Seven quantum particles joined as a network of 9 bonds: bounds from springs

Seven distinguishable particles of mass 1, except that number 1 has mass 2, move in the one-dimensional continuum at zero total momentum. They are bonded along 12, 14, 15, 23, 24, 25, 36, 37, 67, and H = Σpᵢ²/2mᵢ + Σ_bonds v(r), with ħ = 1. Bound the ground-state energy E for v = √r and v = r⁴.

Bounds are rounded outwards (lower ones down, upper ones up), and the constants in their formulas in the safe direction. Percentages come from the printed numbers.

If the kinetic energy is at least Σap², with each p conjugate to its bond, then E is at least the sum of the lowest levels e(a) of ap² + v. The naive split divides each particle's 1/2m equally among its bonds. Any springs kr²/2 on the bonds give a split that wastes nothing: if their ground state has ⟨r²⟩ = (1/2)D on a bond, then a = kD²/2 and p = Σₗ⟨rₗ·r⟩pₗ/⟨r²⟩ (optimized Hall–Post). In the tables D, a and e are rounded down in turn, and sums count each bond of a row. For k = 1 the normal modes' z = ω² solve (z − 2)(z − 3)(2z⁴ − 23z³ + 87z² − 118z + 32) = 0, and are 0.356, 2, 2.55, 3, 3.38, 5.22, so Σω = ΣD ≈ 9.46.
bonds | naive a | D | a
12 | 1/12 + 1/8 = 5/24 | 0.82505 | 0.34035
14, 15 | 1/12 + 1/4 = 1/3 | 0.96353 | 0.46419
23 | 1/8 + 1/6 = 7/24 | 1.17760 | 0.69337
24, 25 | 1/8 + 1/4 = 3/8 | 1.07470 | 0.57749
36, 37 | 1/6 + 1/4 = 5/12 | 1.11388 | 0.62036
67 | 1/4 + 1/4 = 1/2 | 1.15470 | 0.66666

For v = √r, scaling gives e(a) ≥ 1.05961 a^(1/5). The best springs obey k ∝ 1/D^(3/4), solved by iteration (0.06 s) and rounded.
bond | naive e | e at k = 1 | tuned k | D | a | e
12 | 0.7742 | 0.85414 | 1 | 0.86901 | 0.37758 | 0.87206
14 (×2) | 0.8505 | 0.90883 | 0.88 | 1.03503 | 0.47136 | 0.91162
23 | 0.8281 | 0.98477 | 0.7 | 1.38914 | 0.67539 | 0.97961
24 (×2) | 0.8708 | 0.94941 | 0.79 | 1.18153 | 0.55142 | 0.94068
36 (×2) | 0.8894 | 0.96310 | 0.74 | 1.29916 | 0.62449 | 0.96438
67 | 0.9224 | 0.97707 | 0.72 | 1.35457 | 0.66054 | 0.97527
Summing over bonds gives E ≥ 7.7461 (naive), 8.45866 (k = 1) and 8.46030 (tuned k). Parabolas α + 0.898 kr²/2 that touch v lie above it, so envelope theory gives Σα + (1/2)Σω ≤ 5.9873 + 4.2140 × √0.898, and E ≤ 9.9807. A Gaussian with variances sD has ⟨H⟩ ≤ 1.0535/s + 7.7020 s^(1/4), so E ≤ 8.5336 at s = 0.617. Write it as exp(−ρ²/4s). Any function of this hyperradius ρ sees at most −0.70234∇² + 5.0812 √ρ in 6 dimensions, the operator that reproduces those terms, so E ≤ 8.5121.
Thus 8.46030 ≤ E ≤ 8.5121. Relative to the best upper bound, the three splits fall short by 9.0%, 0.63% and 0.61%, and the envelope misses by 17%. Tuning the springs closes 3% of the gap left at k = 1.

For v = r⁴, scaling gives e(a) ≥ 1.06036 a^(2/3). The best springs obey k ∝ D, solved by iteration (0.05 s) and rounded.
bond | naive e | e at k = 1 | tuned k | D | a | e
12 | 0.3726 | 0.51689 | 0.76 | 0.89764 | 0.30618 | 0.48169
14 (×2) | 0.5097 | 0.63569 | 0.87 | 1.02808 | 0.45977 | 0.63165
23 | 0.4663 | 0.83067 | 1 | 1.18718 | 0.70469 | 0.83968
24 (×2) | 0.5514 | 0.73533 | 0.95 | 1.12373 | 0.59981 | 0.75415
36 (×2) | 0.5915 | 0.77128 | 0.96 | 1.13398 | 0.61723 | 0.76869
67 | 0.6679 | 0.80920 | 0.98 | 1.17041 | 0.67123 | 0.81289
Summing over bonds gives E ≥ 4.8120 (naive), 6.44136 (k = 1) and 6.44324 (tuned k). Parabolas α + 1.78 kr²/2 that touch v lie below it, so envelope theory gives Σα + (1/2)Σω ≥ −1.5248 + 4.5588 × √1.78, and E ≥ 4.5573. A Gaussian with variances sD has ⟨H⟩ ≤ 1.1398/s + 32.390 s², so E ≤ 6.5735 at s = 0.26. Functions of its hyperradius see at most −0.75987∇² + 0.67480 ρ⁴ in 6 dimensions, so E ≤ 6.5210.
Thus 6.44324 ≤ E ≤ 6.5210. Relative to the best upper bound, the three splits fall short by 26%, 1.2% and 1.2%, and the envelope misses by 30%. Tuning the springs closes 2% of the gap left at k = 1.